Bose–Bose mixture on the four-dimensional hypercubic lattice at filling 1/4 + 1/4

Each site of the infinite four-dimensional hypercubic lattice holds any number of bosons a and b, with n = n_a + n_b. A site has 8 neighbours.
H = −Σ_⟨ij⟩ K_ij + Σ u_i, with K_ij = a_i†a_j + ½b_i†b_j + h.c. and u = 6n_a(n_a − 1) + 6n_b(n_b − 1) + 6n_a n_b.
Bound e, the lowest energy per site at mean density ⟨n_a⟩ = 1/4 and ⟨n_b⟩ = 1/4.

Bounds and percentage ranges are rounded outwards (lower ends down, upper ends up). Gaps and other percentages come from the printed numbers.

Anderson's bound writes H as a sum of overlapping cluster Hamiltonians h, each at least its lowest level. A chemical potential handles the density: replacing u by v = u + 5.4n_a + 1.4n_b shifts e by 1.7. Each h conserves N = Σ n, so small N can be diagonalized (levels at or near the minimum are rounded down, to certified floors). For the tail of large N, h is bounded by a sum of one-site floors, since K_ij ≤ κ_i + κ_j with κ = n_a + ½n_b, and minimizing over the composition gives u ≥ (9/2)n² − 6n.
A bond has h = −K₁₂ + (1/8)(v₁ + v₂). On |a, b⟩, |ab, 0⟩ (symmetrized) it is [0.85, −3/2; −3/2, 1.6]. For N = 0…3 the lowest levels, with their (N_a, N_b), are 0, −0.3251 (1, 0), −0.321 (1, 1), 0.246 (1, 2). For whole n the floor is 0.5625n² − 1.075n ≥ 0.7n − 1.3 on each end, so h ≥ 0.7N − 2.6, which is at least 0.2 from N = 4 on. So e ≥ −1.7 + 4 × (−0.3251) ≥ −3.001.

Trial states bound e from above. The best Gutzwiller product of one-site states that was found has probabilities P(0), P(1), … ≈ 0.549, 0.403, 0.046, 0.002, <0.001, … with |⟨a⟩| = 0.48 and |⟨b⟩| = 0.47. From its unrounded amplitudes, on-site energy 0.409 and hopping −2.748 give e ≤ −2.339. Products of clusters of 2 sites, holding 1/8 of the bonds, give −2.341. Those of 3 sites, holding 1/6 of the bonds, give −2.342.

In the table, a cluster's bonds first have equal weights within a class, each with its share of its ends. Then each u, n_a, n_b and bond gets its own weight. The chemical potential is optimized for every entry. Sectors up to the listed N are certified one by one, on symmetric states, which hold the lowest level by Perron–Frobenius. Gaps from the reweighted bounds to −2.342 are relative to T = 2.75, the size of the hopping energy in the cluster product.
clusters | sites | N ≤ | states in the largest sector | e ≥ (equal) | e ≥ (reweighted) | gap | seconds
bonds | 2 | 18 | 50 | −3.001 | −3.001 | 24% | 0.6
pairs of adjacent bonds | 3 | 7 | 78 | −2.741 | −2.740 | 14% | 0.3
4-rings | 4 | 8 | 177 | −2.721 | −2.721 | 14% | 0.3

At the optimum the 4-site cluster has N = 2, and P(n) ≈ 0.534, 0.432, 0.034, <0.001, …, against 0.549, 0.404, 0.046, 0.001, <0.001, … in the cluster product. Thus −2.721 ≤ e ≤ −2.342, and the Gutzwiller bound is too high by 0.10% to 14% of T.

With the hopping scaled by s, using reweighted 4-rings:
s | e ≥ | Gutzwiller e ≤
1/4 | −0.602 | −0.449
1/2 | −1.282 | −1.022
3/4 | −1.994 | −1.663
5/4 | −3.455 | −3.034
3/2 | −4.194 | −3.742
2 | −5.678 | −5.180
As e is concave in s, the true hopping energy at s = 1 is at least (−5.678 + 2.342)/1 = −3.336 and at most (−2.342 + 0.602)/0.75 = −2.32.